Temple and Schur bounds for Fe₄ as a sulfide-bridged chain

Sites 1, 4 are Fe³⁺ (s = 5/2); sites 2, 3 are Fe²⁺ (s = 2). H = Σ J Sᵢ·Sⱼ over 3 bonds (model values, cm⁻¹):
J = 200 on 1–2, 3–4
J = 60 on 2–3
Bound E(S), the lowest energy of total spin S, and find the ground state's spin.

Bounds are rounded outwards (lower ones down, upper ones up), and the squared elements w and the terms of Schur's sum are rounded up. Errors and differences come from the printed numbers.

With S(…) summing spins, H is H₀ = 200 S₁·S₂ + 200 S₃·S₄ plus V = 60 S₂·S₃. If S(1,2) and S(3,4) have spins a and b, H₀ has Kambe's levels ε = 100 a(a+1) + 100 b(b+1) − 2950. Also 60 S₂·S₃ ≥ −60×2×(2 + 1) = −360.

By Weyl, a sector's nth level is at least its nth ε − 360; ρ is this bound for n = 2. Its first Kambe state has ⟨H⟩ = η ≥ E, where each bond of V adds J × projection factors × the dot product of the groups it joins. V's squared elements w to other states follow from 6j symbols, and only nonzero ones are listed. Temple gives E ≥ η − Σw/(ρ − η) if η < ρ. The Schur complement gives E ≥ L if L < ρ and Σ w/(ε − 360 − L) ≤ η − L.

S = 0, 5 multiplets: (a, b) = (1/2, 1/2) at ε = −2800, (3/2, 3/2) at −2200, (5/2, 5/2) at −1200, (7/2, 7/2) at 200, …
  η = −2800 + 60×(−4/3)×(−4/3)×(−3/4) = −2880, and ρ = −2560.
  To (3/2, 3/2) at −2200: w = 60²×98/9 = 39200
  Temple: E ≥ −2880 − 39200/320 ≥ −3002.5.
  Schur: L = −2974.6 works, as 39200/414.6 ≤ 94.55 ≤ 94.6.

S = 1, 13 multiplets: (a, b) = (1/2, 1/2) at ε = −2800, (1/2, 3/2) at −2500, (3/2, 1/2) at −2500, (3/2, 3/2) at −2200, …
  η = −2800 + 60×(−4/3)×(−4/3)×(1/4) = −8320/3, between −2773.34 and −2773.33, and ρ = −2860.
  To (1/2, 3/2) at −2500: w = 60²×224/81 < 9956
  To (3/2, 1/2) at −2500: w = 60²×224/81 < 9956
  To (3/2, 3/2) at −2200: w = 60²×490/81 < 21778
  Temple fails, as η ≥ ρ.
  Schur: L = −2984.6 works, as 9956/124.6 + 9956/124.6 + 21778/424.6 ≤ 79.91 + 79.91 + 51.3 = 211.12 ≤ 211.26.

S = 2, 18 multiplets: (a, b) = (1/2, 3/2) at ε = −2500, (3/2, 1/2) at −2500, (3/2, 3/2) at −2200, (1/2, 5/2) at −2000, …
  η = −2500 + 60×(−4/3)×(2/15)×(3/4) = −2508. The lowest ε is degenerate, so Weyl's E ≥ −2860 stands.

Diagonalization certifies −2935.028 ≤ E(0) ≤ −2935.027. Errors from that upper end, relative to η − E ≈ −2880 + 2935.027 = 55.027, with Schur and Ritz keeping the lowest Kambe states exactly:
  Weyl: ≥ −3160 (409%)
  Temple: ≥ −3002.5 (123%)
  1 state: ≥ −2974.6 (72%), ≤ −2880 (100%)
  2 states: ≥ −2935.32 (0.53%), ≤ −2933.7 (2.4%)
  3 states: ≥ −2935.028 (<0.01%), ≤ −2935.022 (<0.01%)
Second-order perturbation theory, −2880 − 39200/600 ≈ −2945.3, is too low by 19% of η − E.

For other spins Weyl gives E(3) ≥ −2560 from (3/2, 3/2), E(4) ≥ −2060 from (3/2, 5/2), E(5) ≥ −1560 from (5/2, 5/2), and no less for the rest. That leaves S = 0 and 1 open. With every sector diagonalized, E(0) ≤ −2935.027 and any other spin has E ≥ −2874.3, so 0 is lowest, by at least 60.727 cm⁻¹.